Ground-state bootstrap of a pair of double wells

On the whole of ℝ², with ħ = 1, H = ½(p_x² + p_y²) + V and
  V = −2(x² + y²) + (x⁴ + y⁴) + 0.25(x − y)² + (x + y).
Bound the ground energy E₀ on both sides.

Bounds, including derived ones, are rounded outwards (lower ones down, upper ones up). Widths, growth factors and percentages come from the printed numbers, and keep two significant digits.

Expanded, V = x⁴ + y⁴ − 1.75x² − 0.5xy − 1.75y² + x + y. The ground state is invariant under (x, y) → (y, x). The partial derivatives of V are
  V_x = 4x³ − 3.5x − 0.5y + 1
  V_y = 4y³ − 0.5x − 3.5y + 1
Stationarity, ⟨[H, O]⟩ = 0, gives
  O = xp_x: ⟨p_x²⟩ = 4⟨x⁴⟩ − 3.5⟨x²⟩ − 0.5⟨xy⟩ + ⟨x⟩
  O = p_x: 4⟨x³⟩ − 3.5⟨x⟩ − 0.5⟨y⟩ + 1 = 0
So E₀ = ⟨ε⟩, with ε = 3x⁴ + 3y⁴ − 3.5x² − xy − 3.5y² + 1.5x + 1.5y.

Every state has ⟨O†O⟩ ≥ 0, and the ground state also has ⟨O†[H, O]⟩ ≥ 0, as O cannot lower its energy. For O = ∂_x + W, with a polynomial W, these are ⟨P⟩ ≥ 0 and ⟨N⟩ ≥ 0, where
  P = xV_x + W² − W_x, N = ½V_xx − 2WV_x + 0.5|∇W|², and likewise in the other variables.

From below:
  O = ∂_x + 1.4 + 0.4x − 0.4y − x² − 0.4y²: P₁ = 5x⁴ + 0.8x²y² + 0.16y⁴ − 0.8x³ + 0.8x²y − 0.32xy² + 0.32y³ − 6.14x² − 0.82xy − 0.96y² + 4.12x − 1.12y + 1.56
  O = ∂_y + 1.4 − 0.4x + 0.4y − 0.4x² − y²: P₂ = 0.16x⁴ + 0.8x²y² + 5y⁴ + 0.32x³ − 0.32x²y + 0.8xy² − 0.8y³ − 0.96x² − 0.82xy − 6.14y² − 1.12x + 4.12y + 1.56
  ε − 0.5P₁ − 0.5P₂ = 0.42x⁴ − 0.8x²y² + 0.42y⁴ + 0.24x³ − 0.24x²y − 0.24xy² + 0.24y³ + 0.05x² − 0.18xy + 0.05y² − 1.56
This equals −1.61 + vᵀGv, where the positive pivots of G's Gaussian elimination show that it is a sum of squares:
  v = (y², x², y, x, 1), G = [0.42, −0.4, 0.12, −0.12, −0.0204; −0.4, 0.42, −0.12, 0.12, −0.0204; 0.12, −0.12, 0.0908, −0.09, 0; −0.12, 0.12, −0.09, 0.0908, 0; −0.0204, −0.0204, 0, 0, 0.05], pivots ≈ 0.42, 0.039, 0.056, 0.0016, 0.0084
Hence E₀ ≥ −1.61.

From above:
  O = ∂_x + 2.6x: N₃ = −20.8x⁴ + 24.2x² + 2.6xy − 5.2x + 1.63
  O = ∂_y + 2.6y: N₄ = −20.8y⁴ + 2.6xy + 24.2y² − 5.2y + 1.63
  −ε − 0.15N₃ − 0.15N₄ + 0.08V_x + 0.08V_y = 0.12x⁴ + 0.12y⁴ + 0.32x³ + 0.32y³ − 0.13x² + 0.22xy − 0.13y² − 1.04x − 1.04y − 0.329
This equals −1.7 + vᵀGv:
  v = (y², x², y, x, 1), G = [0.12, 0, 0.16, 0, −0.24; 0, 0.12, 0, 0.16, −0.24; 0.16, 0, 0.35, 0.11, −0.52; 0, 0.16, 0.11, 0.35, −0.52; −0.24, −0.24, −0.52, −0.52, 1.371], pivots ≈ 0.12, 0.12, 0.14, 0.048, 0.087
Hence E₀ ≤ 1.7.

Give weight 1 to x and y and weight 2 to each momentum. Both conditions, for all O up to a total weight, and stationarity, for products of two such O, form a semidefinite program in the moments. Its least and greatest ⟨H⟩ bound E₀, and its duals are checked exactly. The width between the bounds is relative to the zero-point energy, E₀ − min V ≈ 2.96.

constraints | free moments | lower | upper | width | seconds
⟨V⟩ with position moments only | 8 | −4.1124 | none | — | 0.02
weight 2, without ⟨O†[H, O]⟩ ≥ 0 | 7 | −1.55 | none | — | 0.02
weight 2 (8 operators) | 10 | −1.55 | 0.92 | 0.83 | 0.04
weight 3 (16 operators) | 20 | −1.182 | −0.88 | 0.10 | 0.08
weight 4 (30 operators) | 30 | −1.15677 | −1.139 | 0.0060 | 0.2
weight 5 (50 operators) | 48 | −1.1561845 | −1.156088 | 3.3×10⁻⁵ | 0.8
weight 6 (80 operators) | 65 | −1.15618148 | −1.15618115 | 1.1×10⁻⁷ | 3

Trial states give E₀ ≤ −1.1529 (Hartree product) and E₀ ≤ −1.15618141 (44 oscillator states a variable). The bootstrap's upper bound passes the first at weight 5.

With constraints left out at weight 5, each bound's distance from the opposite end of the best interval, [−1.15618148, −1.15618141], grows by the factor in brackets:

restriction | lower | upper
no product of two momenta | −1.15630 (×38) | −1.1541 (×22)
no O above weight 2 mixes variables | −1.156254 (×23) | −1.1543 (×20)
⟨O†O⟩ only without momenta | −1.15644 (×84) | −1.125 (×330)
⟨O†[H, O]⟩ ≥ 0 only to weight 4, stationarity kept | −1.15677 (×190) | −1.139 (×180)
⟨O†O⟩ only to weight 4 | −1.15632 (×45) | −1.1544 (×19)

The same constraints bound other means. The further columns are uncertified.

mean of | certified at weight 5 | a loose optimum at weight 2, without ⟨O†[H, O]⟩ ≥ 0 | Hartree product state
x | [−0.82768, −0.82762] | −0.16 | −0.83
x² | [0.91511, 0.91519] | 1.00 | 0.92
xy | [0.69825, 0.69834] | 0.54 | 0.69
x⁴ | [1.40512, 1.40526] | 1.08 | 1.41
p_x² | [1.24084, 1.24105] | 0.39 | 1.25

O = x − y + 0.48x² − 0.48y² + 0.09x³ + 0.01x²y − 0.01xy² − 0.09y³ has zero mean, ⟨O[H, O]⟩ ≤ 0.2925 and ⟨O²⟩ ≥ 0.1484, so E₁ − E₀ ≤ 1.972 (diagonalization gives 1.736). The variance of x is at least 0.23, so the dipole sum rule makes its polarizability at least 4 × 0.23² ≥ 0.211. A Gaussian with variances 0.18 and 0.18, centred at (−0.86, −0.86), gives E₀ ≤ −1.033, above the best upper bound by 4.2% of the zero-point energy.